BC₃²²⁺ as an irregular cluster: a lower bound from the local energy of a combination of Slater functions

An electron moves around these fixed nuclei, with positions (x, y, z) in bohr:
  1: charge 5 at (−0.11, 0.17, −0.04)
  2: charge 6 at (−0.26, −0.05, 0.06)
  3: charge 6 at (0.05, −0.09, −0.08)
  4: charge 6 at (0.28, 0.04, 0.06)
E is the ground-state energy. In atomic units, without the constant repulsion between the nuclei, H = −∇²/2 + V, where V is the sum over the nuclei of −(charge)/(distance from the nucleus). Write Δ for ∇².
A variational calculation with many Gaussians gives E ≈ −76.40 (computed). The task is to prove a lower bound without a basis set.

Terms that are alike share a coefficient, and are written as sums:
  Σ is over all the nuclei
  Σ_A is over nucleus 1
  Σ_B is over nucleus 2
  Σ_C is over nucleus 3
  Σ_D is over nucleus 4
  Σ_K is over the pair (1, 2), 0.28 apart
  Σ_L is over the pair (1, 3), 0.31 apart
  Σ_N is over the pair (2, 3), 0.34 apart
  Σ_O is over the pair (1, 4), 0.42 apart
  Σ_T is over the triple (1, 2, 3)
Inside a sum, a, b and d are the electron's distances from the first, second and third nucleus. So |∇a| = 1 and Δa = 2/a, and c = ∇a·∇b is the cosine of the angle between the directions to the two nuclei. Also r² = x² + y² + z².

For a positive function P, which may have cusps but no kink across a surface, the local energy of φ = P is
  W = Hφ/φ = V − ΔP/(2P).
For any state ψ, integration by parts gives ⟨ψ|H − W|ψ⟩ = ∫|∇ψ − ψ∇φ/φ|²/2 ≥ 0, so E ≥ inf W (Barta's inequality). If P is a linear combination of fixed functions, W ≥ a given bound is one linear constraint on the coefficients for each point, so the best bound comes from linear programs, and needs no integrals. Only a few constraints are active. Adding a multiple of f to P changes W at the rate ((V − W)f − Δf/2)/P. The sum of these rates, weighted by the active constraints' Lagrange multipliers, is the rate at which the best bound starts to change, so it gives the coefficient's sign. The exception is an f that outgrows P far away, as a negative coefficient would then make P negative. Limits are for ε → 0⁺. Where W diverges, the constraint is that its leading coefficient is not negative, and the rates are those of that coefficient. The rates use the printed coefficients. Multipliers and optimized values are only computed. The multipliers add up to 1, apart from those where W diverges, and negligible ones are left out. “Proved” means that P > 0 and W ≥ the bound were verified for all configurations by interval arithmetic on boxes, with 1/r as a coordinate far away, and with each pole bounded through its coefficient. Proved bounds are rounded down, and the gaps and their percentages come from the bounds and E as printed.

Far away, W tends to −k²/2 if P falls off as exp(−kr), so the bound can only approach E if k ≤ √(−2E) ≈ 12.4. Start with equal orbitals on all the nuclei, P = Σ(exp(−11a)). At a nucleus, W has a pole with coefficient 11/P minus the charge. For one nucleus of each kind:
  nucleus 1: P ≈ 1.087, coefficient 5.120
  nucleus 2: P ≈ 1.069, coefficient 4.290
  nucleus 3: P ≈ 1.094, coefficient 4.055
  nucleus 4: P ≈ 1.049, coefficient 4.486
No pole is negative, and E ≥ −111 is proved, which leaves a gap of 35 to the computed E. W is lowest at (−0.07, 0, 0.01), 0.17 from nucleus 3, which is constraint (1).

Each new term comes from a scan of simple ones, with exponents and constants sized from the variational calculation. Every candidate in turn is added, with all the coefficients roughly optimized, and is set aside if that fails or makes them very large. One of the rest is picked by how close its bound comes to the computed E, with a penalty for a long formula. The other candidates shown are sampled afterwards, favouring those that gain, but leaving out any that beat it or nearly tie. Pairs of the candidates shown are tried too, though some may be skipped. A pair is kept only if it looks clearly better than those tried that include the term picked and have no tiny coefficient. The search also tries dropping a term that it added earlier. These tries are reported only when they are adopted.

Round 1. About 170 candidates are tried for a term βf, including these:
  f = Σ_N(exp(−5.5a − 11b)), Δf = Σ_N((−11/a − 22/b + 151.25 + 121c) exp(−5.5a − 11b)).
  f = exp(−11√(0.1 + r²)), Δf = (121r²/(0.1 + r²) + 11r²/((0.1 + r²)√(0.1 + r²)) − 33/√(0.1 + r²)) exp(−11√(0.1 + r²)).
  f = Σ_C(a³ exp(−11a)), Δf = Σ_C((12a − 88a² + 121a³) exp(−11a)). It outgrows P far away, so β ≥ 0.
  f = Σ_L(exp(−11a − 5.5b)), Δf = Σ_L((−22/a − 11/b + 151.25 + 121c) exp(−11a − 5.5b)).
  f = exp(−11√(0.03 + r²)), Δf = (121r²/(0.03 + r²) + 11r²/((0.03 + r²)√(0.03 + r²)) − 33/√(0.03 + r²)) exp(−11√(0.03 + r²)).
  f = Σ_N((b − a) exp(−11b)), Δf = Σ_N((−2/a + 2/b − 44 + 22a/b − 121a + 121b + 22c) exp(−11b)).
With all the coefficients optimized again:
  f | rate at (1) | best β | bound
  Σ_N(exp(−5.5a − 11b)) | 6.5 | 0.51 | −109
  exp(−11√(0.1 + r²)) | 3.4 | 25 | −94
  Σ_C(a³ exp(−11a)) | −0.0054 | no gain (meaning under about 1% of what is left to gain)
  Σ_L(exp(−11a − 5.5b)) | 6.1 | 2.1 | −106
  exp(−11√(0.03 + r²)) | 24 | 4.9 | −97
  Σ_N((b − a) exp(−11b)) | 6.1 | 1.5 | −106
Keep exp(−11√(0.1 + r²)), so that P = Σ(exp(−11a)) + β exp(−11√(0.1 + r²)).
With β = 20, E ≥ −94.1 is proved, which leaves a gap of 18.
At the optimum, the active constraint is:
  (1) (−0.197, 0.024, 0.011), 0.11 from nucleus 2: multiplier 1

Round 2. About 170 candidates are tried for a term γf, including these:
  f = Σ_O(b² exp(−11a)), Δf = Σ_O((6 − 22b²/a + 121b² − 44bc) exp(−11a)). It outgrows P far away, so γ ≥ 0.
  f = Σ_K((a − b) exp(−11a)), Δf = Σ_K((2/a − 2/b − 44 + 22b/a + 121a − 121b + 22c) exp(−11a)).
  f = Σ_C(a² exp(−20a)), Δf = Σ_C((6 − 120a + 400a²) exp(−20a)).
  f = Σ_L(b² exp(−11a)), Δf = Σ_L((6 − 22b²/a + 121b² − 44bc) exp(−11a)). It outgrows P far away, so γ ≥ 0.
  f = Σ_B(a exp(−11a)), Δf = Σ_B((2/a − 44 + 121a) exp(−11a)). It outgrows P far away, so γ ≥ 0.
With all the coefficients optimized again:
  f | rate at (1) | best γ | bound
  Σ_O(b² exp(−11a)) | −0.49 | no gain
  Σ_K((a − b) exp(−11a)) | 4.1 | 1.3 | −89.7
  Σ_C(a² exp(−20a)) | −0.016 | −53 | −93.0
  Σ_L(b² exp(−11a)) | −0.62 | no gain
  Σ_B(a exp(−11a)) | 1.4 | 3.2 | −90.7
Keep Σ_K((a − b) exp(−11a)), so that P = Σ(exp(−11a)) + β exp(−11√(0.1 + r²)) + γ Σ_K((a − b) exp(−11a)).
With γ = 1.3 and β = 20, E ≥ −90.1 is proved, which leaves a gap of 14.

Round 3. About 170 candidates are tried for a term δf, including these:
  f = Σ_D(exp(−20a)), Δf = Σ_D((400 − 40/a) exp(−20a)).
  f = Σ_T(exp(−3.7a − 3.7b − 3.7d)).
  f = z² exp(−11√(0.1 + r²))/(0.1 + r²), Δf = (2/(0.1 + r²) − 77z²/((0.1 + r²)√(0.1 + r²)) − 14z²/(0.1 + r²)² + 121r²z²/(0.1 + r²)² + 55r²z²/((0.1 + r²)²√(0.1 + r²)) + 8r²z²/(0.1 + r²)³) exp(−11√(0.1 + r²)).
  f = Σ_D(a exp(−30a)), Δf = Σ_D((2/a − 120 + 900a) exp(−30a)).
  f = Σ_O(exp(−8.8a − 2.2b)), Δf = Σ_O((−17.6/a − 4.4/b + 4.84(17 + 8c)) exp(−8.8a − 2.2b)).
  f = Σ_A(a³ exp(−11a)), Δf = Σ_A((12a − 88a² + 121a³) exp(−11a)). It outgrows P far away, so δ ≥ 0.
  f = Σ_L(ab exp(−10a − 10b)), Δf = Σ_L((2a/b + 2b/a − 20a(2 + c) − 20b(2 + c) + 2c + 200ab(1 + c)) exp(−10a − 10b)).
With all the coefficients optimized again:
  f | best δ | bound
  Σ_D(exp(−20a)) | −0.27 | −89.1
  Σ_T(exp(−3.7a − 3.7b − 3.7d)) | no gain
  z² exp(−11√(0.1 + r²))/(0.1 + r²) | −17 | −87.1
  Σ_D(a exp(−30a)) | −6.3 | −89.1
  Σ_O(exp(−8.8a − 2.2b)) | no gain
  Σ_A(a³ exp(−11a)) | no gain
  Σ_L(ab exp(−10a − 10b)) | −72 | −89.5
Keep z² exp(−11√(0.1 + r²))/(0.1 + r²), so that P = Σ(exp(−11a)) + β exp(−11√(0.1 + r²)) + γ Σ_K((a − b) exp(−11a)) + δz² exp(−11√(0.1 + r²))/(0.1 + r²).
With δ = −17, γ = 1.3 and β = 22, E ≥ −87.2 is proved, which leaves a gap of 11.

So far, P = Σ(exp(−11a)) + 22 exp(−11√(0.1 + r²)) + 1.3 Σ_K((a − b) exp(−11a)) − 17z² exp(−11√(0.1 + r²))/(0.1 + r²)
gives E ≥ −87.2. The gap is 14% of the binding energy, −E.

The search went further, and tried other values of k. Those steps are left out, as each gained little or was not proved, but they did lead to a better bound. The best one proved is E ≥ −86.6, which leaves a gap of 10, and comes from
  P = Σ(exp(−11a)) + 18.6 exp(−11√(0.1 + r²)) + 1.4 Σ_K((a − b) exp(−11a)) − 13z² exp(−11√(0.1 + r²))/(0.1 + r²) + 4x² exp(−11√(0.1 + r²))/(0.1 + r²).